Ground-state bootstrap of a Kerr oscillator with one-photon driving

A bosonic mode a has, with no cut-off on the number of quanta,
  H = 0.25a†³a³ − a†²a² − a†a + 0.25(a† + a) + 0.5(a†²a + a†a²).
Bound its lowest eigenvalue E₀ on both sides.

Bounds, including derived ones, are rounded outwards (lower ones down, upper ones up). Widths and growth factors come from the printed numbers, and keep two significant digits.

Means are taken in a ground state, averaged over complex conjugation, so they are real. The equation of motion is
  [a, H] = 0.75a†²a³ − 2a†a² + a†a + 0.5a² − a + 0.25
For y(m, n) = ⟨a†ᵐaⁿ⟩, stationarity is the recursion
  0.75(m − n) y(m + 2, n + 2) + 0.25(m − n)(3m + 3n − 11) y(m + 1, n + 1) + 0.5(m − 2n) y(m + 1, n) + 0.5(2m − n) y(m, n + 1) + 0.25(m − n)(m² + mn + n² − 7m − 7n + 2) y(m, n) − 0.25n(2n − 1) y(m, n − 1) + 0.25m(2m − 1) y(m − 1, n) = 0
Some of its first cases, as ⟨[O, H]⟩ = 0, are
  O = a: 0.75⟨a†²a³⟩ − 2⟨a†a²⟩ + 0.5⟨a²⟩ + ⟨a†a⟩ − ⟨a⟩ + 0.25 = 0
  O = a²: 1.5⟨a†²a⁴⟩ − 2.5⟨a†a³⟩ + ⟨a³⟩ + 2⟨a†a²⟩ − 4⟨a²⟩ + 1.5⟨a⟩ = 0
  O = a†a²: 0.75⟨a†³a⁴⟩ − 0.5⟨a†²a³⟩ + 1.5⟨a†²a²⟩ − 3⟨a†a²⟩ − 0.25⟨a²⟩ + 1.5⟨a†a⟩ = 0
  O = a³: 2.25⟨a†²a⁵⟩ − 1.5⟨a†a⁴⟩ + 1.5⟨a⁴⟩ + 3⟨a†a³⟩ − 7.5⟨a³⟩ + 3.75⟨a²⟩ = 0
No operator lowers the ground energy, so ⟨O†[H, O]⟩ ≥ 0:
  O = a: −0.75⟨a†³a³⟩ + 2⟨a†²a²⟩ − 1.5⟨a†a²⟩ + ⟨a†a⟩ − 0.25⟨a⟩ ≥ 0
  O = a†: 0.75⟨a†³a³⟩ + 0.25⟨a†²a²⟩ + 1.5⟨a†a²⟩ − 5⟨a†a⟩ + 2.25⟨a⟩ − 1 ≥ 0
  O = a†a: −0.5⟨a†a²⟩ − 0.25⟨a⟩ ≥ 0
  O = a²: −1.5⟨a†⁴a⁴⟩ + 2.5⟨a†³a³⟩ − 3⟨a†²a³⟩ + 4⟨a†²a²⟩ − 1.5⟨a†a²⟩ ≥ 0
  O = a†²: 1.5⟨a†⁴a⁴⟩ + 9.5⟨a†³a³⟩ + 3⟨a†²a³⟩ − ⟨a†²a²⟩ + 15.5⟨a†a²⟩ − 31⟨a†a⟩ + 13⟨a⟩ − 8 ≥ 0

For a short certificate, H equals −19 + v†Gv, where the positive pivots of G's Gaussian elimination show that it is a sum of squares:
  v = (a†a², a†a, a, 1), G = [0.25, 0, −0.75, 0.84; 0, 0.25, −0.34, −2; −0.75, −0.34, 2.75, 0.25; 0.84, −2, 0.25, 19], pivots ≈ 0.25, 0.25, 0.038, 0.11
So E₀ ≥ −19.

By themselves, squares O†O with O above degree 3 add nothing, since their leading terms can't cancel. They count in the rows that impose both ⟨O†O⟩ ≥ 0 and ⟨O†[H, O]⟩ ≥ 0. The table has the least and greatest ⟨H⟩ that the constraints allow, for all O up to a degree, from exactly checked semidefinite duals. The width between them is relative to 5.60, the best upper bound's gain over the best coherent state, whose energy is about −13.002.

constraints | free moments | lower | upper | width | seconds
squares only | 15 | −18.6043 | none | — | 0.01
both, degree 3 | 17 | −18.6042 | −17.97 | 0.11 | 0.04
both, degree 4 | 22 | −18.602527 | −18.602453 | 1.3×10⁻⁵ | 0.07
both, degree 5 | 27 | −18.602514 | −18.602457 | 1.0×10⁻⁵ | 0.2
both, degree 6 | 32 | −18.60250387 | −18.60250386 | 1.8×10⁻⁹ | 0.4

A trial state with 70 oscillator states gives E₀ ≤ −18.60250386. With constraints left out at degree 4, each bound's distance from the opposite end of the best interval, [−18.60250387, −18.60250386], grows by the factor in brackets:

restriction | lower | upper
O above degree 3 only annihilates | −18.60318 (×29) | −18.05 (×11000)
O above degree 3 has at most one creation operator | −18.60273 (×9.8) | −18.39 (×4200)
⟨O†[H, O]⟩ ≥ 0 only to degree 3, stationarity kept | −18.602590 (×3.7) | −18.47 (×2600)
⟨O†O⟩ only to degree 3 | −18.60281 (×13) | −18.564 (×760)

With ⟨H⟩ at most the trial state's energy, the constraints bound other means, beside uncertified values.

mean of | certified at degree 4 | an optimum with squares only
a†a | [5.14556, 5.14567] | 5.15
a†²a² | [22.13737, 22.13834] | 22.14
a† + a | [−4.05826, −4.05814] | −4.06
a†² + a² | [6.12774, 6.12792] | 6.12

The best coherent state, rounded to a = −2, gives E₀ ≤ −13.000. On the Fock states |3⟩, |4⟩, |5⟩, |6⟩, |7⟩,
  H = [−7.5, 3.5, 0, 0, 0; 3.5, −10, 2.25√5, 0, 0; 0, 2.25√5, −10, 2.75√6, 0; 0, 0, 2.75√6, −6, 3.25√7; 0, 0, 0, 3.25√7, 3.5],
and the vector (0.22, −0.69, 1, −0.74, 0.29) gives E₀ ≤ −18.44. The ratio ⟨a†²a²⟩/⟨a†a⟩² is in [0.8360, 0.8362], so the number distribution is narrower than Poisson's. The variance of a + a† is in [0.9493, 0.9508], below the vacuum's 1.